Ising dimerized zigzag chain, with J₁, J₂, J₃, J₄ and h

Each cell of an infinite dimerized zigzag chain has spins a and b, each ±1. A prime marks a spin of the previous cell. The energy is the sum over cells of w = J₁ab + J₂ab′ + J₃(aa′ + bb′) + J₄ba′ − h(a + b). Bound the least energy per cell, E₀, over all sequences, for (J₁, J₂, J₃, J₄, h) = (3, −6, 7, 4, 19), (2, −6, −1, 4, 2) and (3, 2, 4, 4, 11).

Write a cell (a, b) as U = ++, X = +−, Y = −+ or D = −−. A sequence is a walk v → v′ on 4 states, the last cell, and w(x) is the cost of appending x. For any function u, u(v′) − u(v) telescopes, so E₀ ≥ min [w + u(v′) − u(v)] over all steps. Any cycle's mean cost is an upper bound, and the best u reaches the minimum mean cycle.

For (3, −6, 7, 4, 19), no step is cheaper than appending U to D, so E₀ ≥ 3 + 6 − 14 − 4 − 38 = −47. Howard's policy iteration chooses one step p from each state, at first the cheapest. It keeps the best cycle, reroutes the states that miss it, and solves u(v) = w − (cycle mean) + u(v′) along p. The next round takes the steps of least w + u(v′). The table gives each round's p, after rerouting, and its u.

v | w(U) | w(X) | w(Y) | w(D) | p₁ | u₁ | p₂ | u₂ | p₃ | u₃
U | −23 | −13 | 7 | 29 | U | 0 | U | 0 | X | 0
X | −25 | 13 | −19 | 31 | U | −2 | Y | −18 | Y | −38/3
Y | −45 | −19 | 13 | 51 | U | −22 | U | −22 | U | −58/3
D | −47 | 7 | −13 | 53 | U | −24 | U | −24 | U | −64/3

Gaps are relative to the full range of the energy per cell, from the minimum to the maximum mean cycle, 236/3.
Round 1: repeating (U) gives E₀ ≤ −23. The worst step, X → Y, gives E₀ ≥ −19 − 22 + 2 = −39, a gap of 20%.
Round 2: repeating (U) gives E₀ ≤ −23. The worst step, U → X, gives E₀ ≥ −13 − 18 = −31, a gap of 10%.
Round 3: repeating (XYU) gives E₀ ≤ −77/3. Take u = u₃. Then no excess Δ = w + u(v′) − u(v) + 77/3 is negative:

v | u | Δ(U) | Δ(X) | Δ(Y) | Δ(D)
U | 0 | 8/3 | 0 | 40/3 | 100/3
X | −38/3 | 40/3 | 116/3 | 0 | 48
Y | −58/3 | 0 | 40/3 | 116/3 | 224/3
D | −64/3 | 0 | 124/3 | 44/3 | 236/3

Δ vanishes along Y → U → X → Y, which repeats (UXY), so E₀ = (3J₂ − J₁ − 2J₃ − J₄ − 2h)/3 = −77/3. No other cycle ties. A cheapest fault, …(UXY) UUXY (UXY)…, pays 8/3 on U → U. Now vary J₃ alone. As E₀ is concave, certificates at the crossings and limits (not shown) prove the whole table.

a ground state | E₀ | range
(U) | 2J₃ − 37 | J₃ ≤ 6
(UXY) | (−63 − 2J₃)/3 | 6 ≤ J₃ ≤ 12
(XY) | −5 − 2J₃ | J₃ ≥ 12

For (2, −6, −1, 4, 2), no step is cheaper than appending X to U, so E₀ ≥ −2 − 6 − 4 = −12.

v | w(U) | w(X) | w(Y) | w(D) | p₁ | u₁
U | −6 | −12 | 8 | 10 | X | 0
X | 8 | −2 | −2 | −4 | D | 2
Y | −12 | −2 | −2 | 16 | U | −2
D | 2 | 8 | −12 | 2 | Y | −4

Round 1: repeating (XDYU) gives E₀ ≤ −10. Take u = u₁. Then no excess Δ = w + u(v′) − u(v) + 10 is negative:

v | u | Δ(U) | Δ(X) | Δ(Y) | Δ(D)
U | 0 | 4 | 0 | 16 | 16
X | 2 | 16 | 8 | 4 | 0
Y | −2 | 0 | 12 | 8 | 24
D | −4 | 16 | 24 | 0 | 12

Δ vanishes along Y → U → X → D → Y, which repeats (UXDY), so E₀ = J₂ − J₄ = −10. No other cycle ties. A cheapest fault, …(UXDY) UXY (UXDY)…, pays 4 on X → Y. Now vary h ≥ 0 alone.

a ground state | E₀ | range
(UXDY) | −10 | 0 ≤ h ≤ 4
(U) | −2 − 2h | h ≥ 4

For (3, 2, 4, 4, 11), no step is cheaper than appending U to D, so E₀ ≥ 3 − 2 − 8 − 4 − 22 = −33.

v | w(U) | w(X) | w(Y) | w(D) | p₁ | u₁ | p₂ | u₂ | p₃ | u₃
U | −5 | −5 | −1 | 11 | U | 0 | X | 0 | Y | 0
X | −17 | −1 | −5 | 23 | U | −12 | Y | −16/3 | U | −6
Y | −21 | −5 | −1 | 27 | U | −16 | U | −32/3 | U | −10
D | −33 | −1 | −5 | 39 | U | −28 | U | −68/3 | U | −22

Gaps are relative to the full range, 50.
Round 1: repeating (U) gives E₀ ≤ −5. A worst step, U → X, gives E₀ ≥ −5 − 12 = −17, a gap of 24%.
Round 2: repeating (XYU) gives E₀ ≤ −31/3. A worst step, U → Y, gives E₀ ≥ −1 − 32/3 = −35/3, a gap of 2.7%.
Round 3: repeating (YU) gives E₀ ≤ −11. Take u = u₃. Then no excess Δ = w + u(v′) − u(v) + 11 is negative:

v | u | Δ(U) | Δ(X) | Δ(Y) | Δ(D)
U | 0 | 6 | 0 | 0 | 0
X | −6 | 0 | 10 | 2 | 18
Y | −10 | 0 | 10 | 10 | 26
D | −22 | 0 | 26 | 18 | 50

Δ vanishes along X → U → X, which repeats (UX), so E₀ = −h = −11. Other cycles, such as (UD) and (UY), have no excess either. In all, 6 steps on 4 states lie on such cycles. The largest eigenvalue of their adjacency matrix is the root 1.7321 of x² − 3, whose logarithm, 0.549, is the residual entropy per cell. Now vary h ≥ 0 alone.

a ground state | E₀ | range
(UD) | −11 | 0 ≤ h ≤ 11
(UX) | −h | 11 ≤ h ≤ 17
(U) | 17 − 2h | h ≥ 17